A spin glass with unequal bonds on the ruby lattice, repeating every 24 sites

The infinite ruby lattice has sites (−1,−1), (2,−1), (1,1), (3,1), (−1,2), (1,3), repeated with periods (5,0) and (0,5), with metric R² = x² + xy + y². Spins σ = ±1 have H = −Σ J σσ′, with bonds on the pairs at R² = 3 and those at 4. The couplings have periods (10,0) and (0,10). A cell's sites are a (−1,−1), b (2,−1), c (4,−1), d (7,−1), e (1,1), f (3,1), g (6,1), h (8,1), i (−1,2), j (4,2), k (1,3), l (6,3), m (−1,4), n (2,4), o (4,4), p (7,4), q (1,6), r (3,6), s (6,6), t (8,6), u (−1,7), v (4,7), w (1,8), x (6,8). Two letters name a bond, which may cross into the next cell. Unless listed, J = 1.

Sample 1: J = −1 on cv, ef, fk, mt, rw, sx; J = −2 on bv, bw, ip; J = 2 on ah, cf, dx, gh, hi, im, jo, st, tx; J = −3 on au; J = 3 on ad, dg, ei, km, no, ps, rv.
Sample 2: J = −1 on au, be, cv, ef, gj, km, lo, mp, mt, rv; J = −2 on ah, kn; J = 2 on aw, ek, fj, ip, st; J = −3 on bv, no; J = 3 on cf, gh, jo, or.
Sample 3: J = −1 on ah, bv, fk, hi, ip, mt, tx; J = −2 on ad, fj, qw; J = 2 on aw, cv, cx, dx, ef, ei, qu; J = −3 on jo; J = 3 on au, cf, gh, gl, lo, ps.
Sample 4: J = −1 on ah, bc, bv, cf, cx, ei, hi, im, ps, qw, rw, st, tx; J = −2 on fj, no; J = 2 on cv, jn, jo, lo, lp, rv, tu; J = −3 on dx, ef, ek, fk, gl, ip, qr; J = 3 on aw, dg, gj, mt, nq, sv.

Bound each sample's ground-state energy per cell, E₀, over all configurations of the infinite lattice.

Per cell, E = −S + 2W, where S is the sum of the strengths |J|, and W is that sum over the broken (positive) terms. A loop with a negative product of J is frustrated: it must break a bond. If such loops are weighted so that those through each term add to at most its strength, their total weight is at most W. Those tried here repeat no letter, and loops must close in the infinite lattice.

Sample 1 has S = 76. Its shortest candidates have 3 terms (adu, imp, qrw, stx), and the best weights give W ≥ 4. Breaking du, mp, qr, sx in every cell would pay for these, but gives auqw no break. Allowing up to 4, 5, 6, 7, 8 terms (10, 22, 32, 44, 76 candidates) gives 8, 9, 9, 9, 10.
The certificate puts weight 1 on adu, stx, auqw, bvrw, bcfe, fjnk, mpst, adxtu, ghipl, hipsvrol. So E₀ ≥ −76 + 2·10 = −56.
Setting σ = +1 only on p, s, t, x, and reversing all spins with each step of (0,10), breaks aw, du, ef, fk, lp, mp, rw, sv, sx, tu, so W = 10 and E₀ = −56. The shortest loops proved 40% of W. A ground state can break terms with spare strength only at zero density, and here these are ad, ah, bv, bw, cf, cv, cx, dg, dx, ei, ek, gh, gj, im, jo, km, no, nq, ps, qr, rv.

Sample 2 has S = 67. Its shortest candidates have 3 terms (adu, efk, imp, jno), and the best weights give W ≥ 4. Breaking ad, ef, im, jn in every cell would pay for these, but gives auqw no break. Allowing up to 4, 5, 6 terms (10, 20, 30 candidates) gives 7, 7, 8.
The certificate puts weight 1 on imp, jno, adgh, auqw, cvsx, norq, bcfke, efjonk. So E₀ ≥ −67 + 2·8 = −51.
Setting σ = +1 only on a, b, c, f, j, m, n, o, q, r, w breaks ad, cx, fk, im, no, qu, so W = 8 and E₀ = −51. The shortest loops proved 50% of W.

Sample 3 has S = 72. Its shortest candidates have 3 terms (adu, bcv, efk, imp, jno, qrw, stx), and the best weights give W ≥ 7. Breaking bc, du, ek, im, jn, qr, st in every cell would pay for these, but gives auqw no break. Allowing up to 4, 5, 6 terms (12, 25, 33 candidates) gives 9, 9, 10.
The certificate puts weight 1 on adu, bcv, efk, imp, jno, qrw, stx, auqw, gjol, kmtuqn. So E₀ ≥ −72 + 2·10 = −52.
Setting σ = +1 only on j, k, m, t, and reversing all spins with each step of (10,0), breaks bv, du, ek, gj, im, jn, kn, qw, st, so W = 10 and E₀ = −52. The shortest loops proved 70% of W.

Sample 4 has S = 83. Its shortest candidates have 3 terms (efk, ghl, jno, qrw), and the best weights give W ≥ 7. Breaking ef, gh, jn, qw in every cell would pay for these, but gives cvsx no break. Allowing up to 4, 5, 6, 7, 8 terms (10, 22, 28, 40, 76 candidates) gives 9, 9, 10, 10, 11.
The certificate puts weight 3 on efk; 2 on jno; 1 on ghl, qrw, cvstx, ahiebw, lorvsp, cfjgdxsv. So E₀ ≥ −83 + 2·11 = −61.
Setting σ = −1 only on c, d, g, j, k, m, n, q, u, w, x, and reversing all spins with each step of (10,0) or (0,10), breaks ef, ei, gh, jo, ps, qw, st, sx, so W = 11 and E₀ = −61. The shortest loops proved 64% of W. Strength is spare on ad, au, aw, bc, bv, dg, du, dx, fj, gj, gl, im, ip, km, kn, lo, lp, mp, mt, nq, qr, qu, rv, tu.

All this took 0.3 s, with the cell's loops already listed.